Lowest level of a bridge between two quantum wells with 250 meV barriers

In this cross-section the outer rectangles reach to infinity. The inner columns are 3, 6 and 3 nm wide, and the inner row is 4 nm high.

  1   [2]   3   [4]   5
  6   [7]  [8]  [9]  10
 11  [12]  13  [14]  15

Brackets mark the well material, with V = 0 and effective mass m = 0.045. Elsewhere V = 250 meV and m = 0.08. Bound the lowest level E of −∇·c∇ + V in the plane, where c = (38.1/m) meV·nm², and its binding energy below the continuum of the quantum wells. Then bound the probabilities of some well-occupied rectangles.

Bounds, including those on the binding energy and probabilities, are rounded outwards (lower ones down, upper ones up). Gaps, binding energies and the probabilities' ranges come from the printed bounds.

In meV and nm, c = 846.7 in the well and 476.3 outside. Motion along any one column or row costs at least that line's one-dimensional lowest level ε.

line | well widths | ε ≥
column 1, 6, 11 | no well | 250
column 2, 7, 12 | unbounded | 0
column 3, 8, 13 | 4 nm | 107.4
column 4, 9, 14 | unbounded | 0
column 5, 10, 15 | no well | 250
row 1, 2, 3, 4, 5 | 3 nm and 3 nm | 132.1
row 6, 7, 8, 9, 10 | 12 nm | 29.3
row 11, 12, 13, 14, 15 | 3 nm and 3 nm | 132.1

The outermost lines put the continuum's edge between 132.182 and 132.183. With ε as the potential along the other axis, and the smaller c throughout, the adiabatic bound is E ≥ 83.6 by columns and 88.7 by rows. Hard walls around a 12×4 nm rectangle give E ≤ 846.7×5π²/72 ≤ 580.4, too high to show binding.

Hersch's method gives each shared border its own number p, and adds p∫ψ² over that border to the energy on one side and −p∫ψ² on the other, which changes nothing in total. Each rectangle then separates into intervals with these Robin coefficients at their ends (c∂ψ/∂n + pψ = 0), and E is at least the lowest rectangle's level. The table gives each interval's two coefficients and its ground state, with rounded constants and coordinates measured within the rectangle, and adds up the exact levels, each rounded down.

rectangle | x ends: ground state | y ends: ground state | level ≥
1 | (open, −262): exp(0.550x) | (−48, open): exp(−0.101y) | 250 − 144.2 − 4.9 = 100.9
2 | (262, 146): cos(0.374x − 0.69) | (−122, open): exp(−0.144y) | 118.5 − 17.6 = 100.9
3 | (−146, −146): cosh(0.378x − 1.1) | (−196, open): exp(−0.412y) | 250 − 67.9 − 80.7 = 101.4
4 | (146, 262): cos(0.374x − 0.43) | (−122, open): exp(−0.144y) | 118.5 − 17.6 = 100.9
5 | (−262, open): exp(−0.550x) | (−48, open): exp(−0.101y) | 250 − 144.2 − 4.9 = 100.9
6 | (open, −284): exp(0.596x) | (48, 48): cos(0.217y − 0.43) | 250 − 169.4 + 22.4 = 103.0
7 | (284, −54): cos(0.232x − 0.96) | (122, 122): cos(0.256y − 0.51) | 45.7 + 55.5 = 101.2
8 | (54, 54): cos(0.141x − 0.42) | (196, 196): cos(0.316y − 0.63) | 16.9 + 84.5 = 101.4
9 | (−54, 284): cos(0.232x + 0.27) | (122, 122): cos(0.256y − 0.51) | 45.7 + 55.5 = 101.2
10 | (−284, open): exp(−0.596x) | (48, 48): cos(0.217y − 0.43) | 250 − 169.4 + 22.4 = 103.0
11 | (open, −262): exp(0.550x) | (open, −48): exp(0.101y) | 250 − 144.2 − 4.9 = 100.9
12 | (262, 146): cos(0.374x − 0.69) | (open, −122): exp(0.144y) | 118.5 − 17.6 = 100.9
13 | (−146, −146): cosh(0.378x − 1.1) | (open, −196): exp(0.412y) | 250 − 67.9 − 80.7 = 101.4
14 | (146, 262): cos(0.374x − 0.43) | (open, −122): exp(0.144y) | 118.5 − 17.6 = 100.9
15 | (−262, open): exp(−0.550x) | (open, −48): exp(0.101y) | 250 − 144.2 − 4.9 = 100.9

Hence E ≥ 100.9, set by rectangles 1, 2, 4, 5, 11, 12, 14 and 15. Subdividing tightens this. Each row below uses the optimal p on its grid for the lower bound, and Rayleigh–Ritz with piecewise biquadratic functions for the upper one. Those end in exponential tails.

parts per inner side | per open side | numbers p | lower | upper | gap/binding | time
1 | 1 | 22 | 101.3 | 111.2 | 36% | 7 ms
2 | 2 | 104 | 103.6 | 105.2 | 5.8% | 20 ms
4 | 4 | 448 | 104.31 | 104.63 | 1.2% | 60 ms
8 | 8 | 1856 | 104.509 | 104.590 | 0.29% | 0.2 s
16 | 17 | 8068 | 104.565 | 104.586 | 0.076% | 1.4 s

It binds by 27.596 to 27.618 meV (the table divides by the first), where the adiabatic bound allows 43.5 and the certificate 31.3.

Add a potential ±v where the ground state has probability P. As a trial state it gives E(±v) ≤ E ± vP, so with E ≤ 104.586, Hersch's lower bounds on E(+v) and E(−v) confine P.

place | v | E(+v) ≥ | E(−v) ≥ | proved range of P | best trial state
8 | 5 | 105.983 | 102.985 | 27.9% to 32.1% | 29.9%
7 | 5 | 105.026 | 103.967 | 8.8% to 12.4% | 10.6%
3 | 5 | 104.886 | 104.121 | 6.0% to 9.3% | 7.7%
2 | 5 | 104.813 | 104.177 | 4.5% to 8.2% | 6.3%
the barrier | 5 | 105.675 | 103.326 | 21.7% to 25.2% | 23.5%